Casimir inequalities for a spin-(1, 1, ½) Heisenberg strip with three sites, one square and one hexagon per cell

Each cell n ∈ ℤ has spins aₙ, bₙ and cₙ of lengths 1, 1 and ½ (ħ = 1), and

H = Σₙ [aₙ·aₙ₊₁ + bₙ·bₙ₊₁ + aₙ·bₙ₊₁ + bₙ·cₙ₊₁ + cₙ·aₙ₊₂].

Bound the ground-state energy per cell, e, in exact rationals by adding angular momenta.

Bounds are rounded outwards (lower ones down, upper ones up), but a fraction's decimal after ≈ is rounded to the nearest. The gap and percentages come from the printed bounds, and the one after “at most” is rounded up.

Averaged over n, let x = ⟨aₙ·aₙ₊₁ + bₙ·bₙ₊₁⟩/2, y = ⟨aₙ·bₙ₊₁⟩ and z = ⟨bₙ·cₙ₊₁ + cₙ·aₙ₊₂⟩/2, so that e = 2x + y + 2z. A block here is two groups of spins, with one coupling inside each and one between them. The pairs in a group of total length A add up to [A(A + 1) − Σs(s + 1)]/2, and groups of lengths A ≥ B have a scalar product in [−B(A + 1), AB]. A block's lowest level, averaged over its images under the lattice's symmetries, is a linear inequality on the means, and a linear program combines these.

Single bonds give x ≥ −2, y ≥ −2 and z ≥ −1, so e ≥ −4 − 2 − 2 = −8.

Blocks of three spins:
- a₂·(a₁ + a₃) ≥ −1×(2 + 1), so x ≥ −3/2 (the last optimum had −2).
- b₂·(a₁ + b₁) ≥ −1×(2 + 1), so x + y ≥ −3 (was −4).
- c₂·(b₁ + a₄) ≥ −½×(2 + 1), so z ≥ −3/4 (was −1).
Then e = x + (x + y) + 2z ≥ −3/2 − 3 − 3/2 = −6. An optimal point is x = −3/2, y = −3/2, z = −3/4.

Blocks of four spins:
- b₂·(a₁ + b₁ + b₃) ≥ −1×(3 + 1), so 2x + y ≥ −4 (was −9/2).
Then e = (2x + y) + 2z ≥ −4 − 3/2 = −11/2 = −5.5. An optimal point is x = −5/4, y = −3/2, z = −3/4.

Blocks of five spins:
- b₂·(a₁ + b₁ + b₃ + c₃) ≥ −1×(7/2 + 1), so 2x + y + z ≥ −9/2 (was −19/4).
Then e = (2x + y + z) + z ≥ −9/2 − 3/4 = −21/4 = −5.25. An optimal point is x = −1, y = −7/4, z = −3/4. Such blocks of six gain nothing in x, y and z alone.

All two-group blocks of up to six among nine consecutive spins (ordered a₁, b₁, c₁, a₂, …), with 16 unknowns, give e ≥ −4.9843 from 15 inequalities, a separate certificate that is not printed.

From above, take products of blocks in which two groups at full length are coupled to their least total spin. The projection theorem gives the moments, and a bond between blocks has their product. Periods of 1, 2 and 3 cells were searched.
- Single spins, repeated every two cells: point a₁, b₁, c₁, c₂ up and a₂, b₂ down. Then x = −1, y = −1 and z = (2×1/2 − 2×1/2)/4 = 0, so e ≤ −3.
- Pairs: nothing lower was found.
- Up to five spins, repeated every two cells: couple c₁ + a₂ + b₄ (spin 5/2) with a₃ + b₃ (spin 2) to total spin ½, pointing up, so that, for example, ⟨c₁·a₃⟩ = −7/10, ⟨a₂·a₃⟩ = −7/5, ⟨cᶻ₁⟩ = 7/30, ⟨aᶻ₂⟩ = 7/15 and ⟨aᶻ₃⟩ = −1/3; point c₂ down. Then x = (−2×7/45 − 2×7/5)/4 = −7/9, y = −7/5 and z = (1/6 + 49/450 − 7/10 − 7/30)/4 = −37/225, so e ≤ −739/225 ≈ −3.2844.

Numerically, weighted clusters of 9 spins certify e ≥ −5.342 (0.08 s for the best cluster tried), and a matrix-product state of bond dimension 32 certifies e ≤ −4.423 (3 s). The gap between the rational bounds −4.9843 (from all two-group blocks) and −739/225 is 1.70, about 38% of |e| ≈ 4.423. By the numerical bounds, the rational lower bound's own error is at most 34% of that gap.

The matrix-product state has x = −1.059, y = −1.180 and z = −0.563 (uncertified). Its excess over −21/4, which includes its own error, is the sum of each inequality's slack times its multiplier:

inequality | slack | multiplier | product
2x + y + z ≥ −9/2 | 0.639 | 1 | 0.639
z ≥ −3/4 | 0.187 | 1 | 0.187

These products, from the rounded means, add up to 0.826.

With coupling J on the z bonds, e = 2x + y + 2Jz. Leaving out the uncoupled pairs, the inequalities above give:

J | optimal x, y, z | e ≥
0 to 1/2 | −1, −2, −1/2 | −4 − J
1/2 to 4 | −1, −7/4, −3/4 | −15/4 − (3/2)J